Inner projections for two electrons in a three-dimensional trap, with screened Coulomb repulsion

Two electrons in ℝ³ have H = ½(p₁² + p₂² + r₁² + r₂²) + V in oscillator units, with V = 50/(r + r³) at distance r. E is the lowest level with relative angular momentum 3 (a triplet) and an unexcited centre of mass.

Bounds are rounded outwards (lower ones down, upper ones up). Gaps come from the printed numbers.

Write the state as f(r) times the free r³ exp(−r²/4). On f, H = 6 + K + V, and means ⟨…⟩ have the weight r⁸ exp(−r²/2). Here Krᵏ = k rᵏ − k(k + 7) rᵏ⁻², so Kr = −8/r + r and Kr² = −18 + 2r². Its levels are 0, 2, 4, … ⟨Krᵏ⟩ = 0 and ⟨r⟩ = μ = (128/35)√(2/π) ≈ 2.917978 give ⟨r⁻¹⟩ = (1/8)μ, ⟨r²⟩ = 9, ⟨r³⟩ = 10μ, ⟨r⁴⟩ = 99, ⟨r⁵⟩ = 120μ, ⟨r⁶⟩ = 1287 and ⟨r⁷⟩ = 1680μ.

Schwarz's inequality gives V ≥ |g⟩⟨g|/⟨g²/V⟩ for any g. Choosing g = (K − ε)f makes this weaker repulsion solvable: it lifts as many of K's levels above ε as the quadratic form G = ⟨fg⟩ + ⟨g²/V⟩ has negative directions. Try f = 1 + (25/4)r, with Kf = −50/r + (25/4)r and 1/V = (r + r³)/50:
⟨f²⟩ = ⟨1 + (25/2)r + (625/16)r²⟩ = 1 + (25/2)μ + 5625/16 = 5641/16 + (25/2)μ
⟨f Kf⟩ = ⟨−50/r − 625/2 + (25/4)r + (625/16)r²⟩ = −(25/4)μ − 625/2 + (25/4)μ + 5625/16 = 625/16
⟨(r + r³)f²⟩ = ⟨r + (25/2)r² + (641/16)r³ + (25/2)r⁴ + (625/16)r⁵⟩ = μ + 225/2 + (3205/8)μ + 2475/2 + (9375/2)μ = 1350 + (40713/8)μ
⟨(r + r³)f Kf⟩ = ⟨−50 − (625/2)r − (175/4)r² − (4375/16)r³ + (25/4)r⁴ + (625/16)r⁵⟩ = 175 + (13125/8)μ
⟨(r + r³)(Kf)²⟩ = ⟨2500/r + 1875r − (9375/16)r³ + (625/16)r⁵⟩ = (625/2)μ + 1875μ − (46875/8)μ + (9375/2)μ = (8125/8)μ.
So G ≈ 98.334 − 587.53ε + 324.00ε², negative from 0.187 to 1.627. Hence E − 6 ≥ 1.626.

At ε = 1.671, one level must be lifted:
f = 1 − 0.19r − 0.81r²
g = 1.52/r + 12.909 + 0.12749r − 0.26649r²
⟨fg⟩ ≈ ⟨1.52/r + 12.6202 − 3.55642r − 10.747003r² − 0.0526338r³ + 0.2158569r⁴⟩ ≈ −74.09198
⟨g²/V⟩ ≈ ⟨0.046208/r + 0.7848672 + 3.386805r + 0.83449534r² + 3.2033173r³ + 0.048269152r⁴ − 0.13585936r⁵ − 0.0013589924r⁶ + 0.0014203384r⁷⟩ ≈ 74.08715.
G ≈ −0.00483 < 0, so E − 6 ≥ 1.671. Bazley's projection on 1, 2, 4, 8 and 16 of K's eigenfunctions gives 1.557, 1.67103, 1.67145, 1.671695 and 1.67172233.

Building f from the first n of 1, r, r², …, with Rayleigh–Ritz in the same, encloses E − 6. Gaps are relative to V's shift of this level, about 1.67.
n | lower | upper | gap | time
2 | 1.641 | 1.702 | 3.7% | 40 ms
3 | 1.67108 | 1.67199 | 0.054% | 10 ms
4 | 1.671702 | 1.671726 | 0.0014% | 10 ms
6 | 1.6717205 | 1.6717237 | 0.00019% | 20 ms
8 | 1.67172256 | 1.67172275 | 1.1×10⁻⁵% | 30 ms
12 | 1.67172272469 | 1.67172272561 | 5.5×10⁻⁸% | 80 ms
So 7.67172272469 ≤ E ≤ 7.67172272561.